TM gap above band 6 of a rectangular photonic crystal of round rods, with plane group p2gg

Light in the plane of an infinite crystal obeys −∇²E = (2πν)² εE, for the field perpendicular to the plane, where ν is 1 over the vacuum wavelength. The cell is spanned by perpendicular vectors of lengths 1 and 1.5. With centres in fractional coordinates, ε = 4 in discs of radius 0.11 centred at (0, 1/2) and (1/2, 0); ε = 4 in discs of radius 0.08 centred at (0.2, 0.8), (0.3, 0.3), (0.7, 0.7) and (0.8, 0.2); and ε = 1 elsewhere. Bound max ν₆(k) and min ν₇(k) over the Brillouin zone.

Bounds, including that on |k|, are rounded outwards (lower ones down, upper ones up). So are the percentages that bound gap/midgap, which come from the printed bounds on ν.

Wave vectors are listed in the reciprocal basis, so exp(2πi G·r) is periodic for integers G = (h, j), and |G|² = h² + (4/9)j². The discs fill f = 2×π×0.11²/1.5 ≈ 0.05068 and 4×π×0.08²/1.5 ≈ 0.05362 of the cell. So ε has mean 1.313 and Fourier coefficients 3 × Σ f F S, where F = 2J₁(x)/x at x = 2π|G| × radius, and S is the mean of exp(−2πi G·r) over the centres. These are the first few, with each entry calculated from unrounded values:

G | G² | x | F | S | coefficient
(0, 1) | 4/9 | 0.46, 0.34 | 0.974, 0.986 | 0, 0 | 0
(1, 0) | 1 | 0.69, 0.50 | 0.941, 0.969 | 0, 0 | 0
(1, 1) | 13/9 | 0.83, 0.60 | 0.916, 0.955 | −1, 0.095 | −0.125
(0, 2) | 16/9 | 0.92, 0.67 | 0.898, 0.945 | 1, −0.809 | 0.014
(1, 2) | 25/9 | 1.15, 0.84 | 0.843, 0.915 | 0, 0.559 | 0.082
(2, 0) | 4 | 1.38, 1.01 | 0.779, 0.879 | 1, −0.809 | 0.004
(0, 3) | 4 | 1.38, 1.01 | 0.779, 0.879 | 0, 0 | 0

Write [g] for a function's matrix in the kept plane waves. Ritz's method, with [ε], gives upper bounds. By Cauchy–Schwarz, multiplication by a positive g is at least the operator that is [1/g]⁻¹ on those waves and 0 on the rest. Apply that to g = c − ε, with a constant c > 4. The omitted waves then decouple and see ε = c. So replacing [ε] by c − [1/g]⁻¹ gives lower bounds, so long as each omitted wave has |k + G|² ≥ cν².

Symmetry and time reversal leave 1/4 of the zone, a quadrilateral with corners Γ = (0, 0), Y = (0, 1/2), X = (1/2, 0) and S = (1/2, 1/2). There |k| ≤ 0.601, so c = (least omitted |G| − 0.601)²/1.16², rounded down, serves up to ν = 1.16. Where a coarse search puts the edges:

waves | next G² | c | ν₆ at (1/8, 1/8) | ν₇ at (0, 1/4) | time
15 | 4 | 1.45 | ≤ 0.926, no lower bound | ≤ 0.992, no lower bound | 4 ms
47 | 97/9 | 5.34 | [0.804, 0.899] | [0.941, 0.982] | 12 ms
133 | 256/9 | 16.6 | [0.8798, 0.8871] | [0.9726, 0.9764] | 39 ms
349 | 676/9 | 48.3 | [0.8847, 0.8863] | [0.97513, 0.97584] | 0.3 s

With 349 waves, the symmetry points and corners have:

k | vacuum ν² | ν₆ | ν₇
Γ | 0, 4/9 (×2), 1 (×2), 13/9 (×4) | [0.871, 0.873] | [0.984, 0.986]
Y | 1/9 (×2), 1 (×2), 10/9 (×4) | [0.854, 0.856] | [0.999, 1.000]
X | 1/4 (×2), 25/36 (×4), 73/36 (×4) | [0.731, 0.733] | [1.085, 1.088]
S | 13/36 (×4), 5/4 (×4) | [0.866, 0.868] | [1.020, 1.022]

The quadratic form is convex in k. So on a triangle, the top Ritz value in the centre's six lowest states is greatest at a corner, and bounds ν₆ from above. Five triangles give ν₆ ≤ 0.9355:

corners | its ν there
Γ, Y, (1/4, 1/4) | 0.9144, 0.8962, 0.9260
Γ, (1/4, 0), (1/4, 1/4) | 0.9355, 0.8591, 0.8892
(1/4, 0), X, (1/4, 1/4) | 0.8470, 0.7426, 0.9072
(1/4, 1/4), Y, S | 0.9061, 0.9135, 0.9085
(1/4, 1/4), X, S | 0.8983, 0.7553, 0.9162

For ν₇, take the lower-bound form, replace it by its tangent in k at the centre, and add a large penalty, of rank six, on its own six lowest states there. The least eigenvalue is then at most ν₇², and concave in k, so it's least at a corner. Five triangles give ν₇ ≥ 0.9194:

corners | its ν there
Γ, Y, (1/4, 1/4) | 0.9458, 0.9487, 1.0004
Γ, (1/4, 0), (1/4, 1/4) | 0.9194, 1.0254, 1.0272
(1/4, 0), X, (1/4, 1/4) | 1.0323, 1.0693, 1.0231
(1/4, 1/4), Y, S | 1.0263, 0.9256, 0.9669
(1/4, 1/4), X, S | 1.0247, 1.0599, 0.9712

Now bisect the worst cell repeatedly, each half keeping its parent's bound if that is better.

triangles | max ν₆ ≤ | min ν₇ ≥ | gap/midgap ≥ | time
2 + 2 | 1.0018 | 0.8380 | not proved | 0.2 s
5 + 5 | 0.9355 | 0.9194 | not proved | 0.6 s
20 + 20 | 0.9005 | 0.9667 | 7.0% | 2.5 s
80 + 80 | 0.8887 | 0.9747 | 9.2% | 11 s
240 + 80 | 0.8882 | 0.9747 | 9.2% | 16 s

So 0.8882 < ν < 0.9747 has no TM mode. Conversely ν₆ ≥ 0.8865 at (5/32, 7/32) and ν₇ ≤ 0.9754 at (0, 9/32), which encloses both edges and limits the ratio to 9.6%. Before rounding, the cutoff's uncertainty in those two levels makes up 95% of the enclosures' combined width. Those two Ritz states hold 64% and 21% of their electric energy where ε = 4.

TE modes fill this gap: band 6 runs from below 0.794 at X to above 1.06 at Γ.

With 147 waves and other sizes:

radius | max ν₆ | min ν₇
0.095, 0.065 | [0.933, 0.950] | [0.993, 0.999]
0.105, 0.075 | [0.895, 0.910] | [0.978, 0.986]
0.115, 0.085 | [0.859, 0.872] | [0.962, 0.968]
0.125, 0.095 | [0.826, 0.838] | [0.946, 0.953]

Raising ε anywhere lowers every frequency, so 0.91 < ν < 0.962 stays free of TM modes even if each radius errs independently by up to 0.005.